A moment hierarchy for spins 1/2 on an octahedron with a bridging site beside each edge

All 18 sites have spin s = 1/2. H = Σ J Sᵢ·Sⱼ over 36 bonds:
J = 1 on the path 1–2–…–6, 1–3, 1–4, 1–5, 1–7, 1–8, 1–9, 1–10, 2–5, 2–6, 2–7, 2–11, 2–12, 2–13, 3–6, 3–8, 3–11, 3–14, 3–15, 4–6, 4–9, 4–14, 4–16, 4–17, 5–10, 5–12, 5–16, 5–18, 6–13, 6–15, 6–17, 6–18
It has 262,144 states and 48 site symmetries. Enclose its ground-state energy E₀.

Bounds are rounded outwards (lower ones down, upper ones up). Gaps and percentages come from the printed bounds.

Luttinger–Tisza. As a matrix, J + diag(μ) ⪰ 0 for μ = 4 on {1…6} and 1 on {7…18}. Then H + ½Σ μSᵢ² is a sum of squares, and E₀ ≥ −½Σ μ s(s+1) = −½(6×4×0.75 + 12×1×0.75) ≥ −13.5000. With s² instead, unentangled states have ⟨H⟩ ≥ −4.5000.

Or split H into solvable pieces and their symmetry images, and add up the minima. S(A) sums the spins on the sites A:
  0.5 S(1,2,7)² ≥ 0.5×(1/2)×(3/2) = 0.375 [12 images]
Subtract the squares' s(s+1) terms, 18×0.75 = 13.5. So E₀ ≥ 12×0.375 − 13.5 = −9. Luttinger–Tisza's optimum would make 0.5 S(1,2,7)² ≈ 0.00, below its minimum.

Matrix-product states of spin 3 keeping 10, 30, 100 and 136 multiplets (3 s) certify E₀ ≤ −7.1654, −7.3380, −7.3563 and −7.3563. From below, minimize ⟨H⟩ over moments that obey ⟨O†O⟩ ≥ 0 for O in a growing span of operators, and two commutator conditions that any ground state meets. Quadratics are Sᵢ·Sⱼ, Sᵢ×Sⱼ and the symmetric traceless tensors SᵢᵃSⱼᵇ. Gaps are relative to the best trial energy, −7.3563:
  the identity and the 18 spins, which is Luttinger–Tisza with the best μ (9 moments, <0.1 s): E₀ ≥ −13.5000, gap 84%
  + quadratics on the 36 bonds (54 moments, 0.1 s): E₀ ≥ −8.3935, gap 14%
  + quadratics on 123 pairs within distance 2 (246 moments, 0.4 s): E₀ ≥ −7.8800, gap 7.1%
  + quadratics on all 153 pairs (258 moments, 0.6 s): E₀ ≥ −7.8396, gap 6.6%
  + ⟨[H, Sᵢ·Sⱼ×Sₖ]⟩ = 0 (258 moments, 0.5 s): E₀ ≥ −7.7951, gap 6.0%
  + ⟨[O†, [H, O]]⟩ ≥ 0 (258 moments, 2 s): E₀ ≥ −7.7227, gap 5.0%
  + Sᵢ(Sⱼ·Sₖ) and Sᵢ·Sⱼ×Sₖ on connected sites (1263 moments, 6 s): E₀ ≥ −7.4743, gap 1.6%
So −0.41524 ≤ E₀/18 ≤ −0.40868. Entanglement gains at least −4.5 + 7.3563 = 2.8563, and the enclosure's width, 0.118, is 4.1% of that.

The quadratics gain 5.6604 in reaching −7.8396. That bound falls to −7.9399 (2% of the gain lost) without Sᵢ·Sⱼ, falls to −7.9330 (2% of the gain lost) without Sᵢ×Sⱼ and falls to −7.8474 (under 1% of the gain lost) without the tensors.

Uncertified mean ⟨Sᵢ·Sⱼ⟩ in the last relaxation (trial state in brackets), for 147 of the 153 pairs:
  distance 1: −0.001 (0.026) on 12 pairs like 1–2, −0.311 (−0.319) on 24 pairs like 1–7
  distance 2: 0.027 (0.034) on 3 pairs like 1–6, −0.016 (−0.044) on 24 pairs like 1–11, −0.030 (−0.051) on 24 pairs like 1–13, 0.145 (0.160) on 24 pairs like 7–8, 0.155 (0.164) on 12 pairs like 7–9
  distance 3: 0.052 (0.098) on 24 pairs like 7–14
The pieces' gap of 22% arises as the trial state's unrounded correlations give 0.5 S(1,2,7)² ≈ 0.51 against 0.375.

With ⟨H⟩ at most the trial energy, quadratics and commutators certify that in any ground state ⟨Sᵢ·Sⱼ⟩, averaged over the 12 pairs like 1–2, is in [−0.142, 0.081], which leaves its sign open. Likewise S(S+1) ≤ 18.8, so the total spin is at most 3.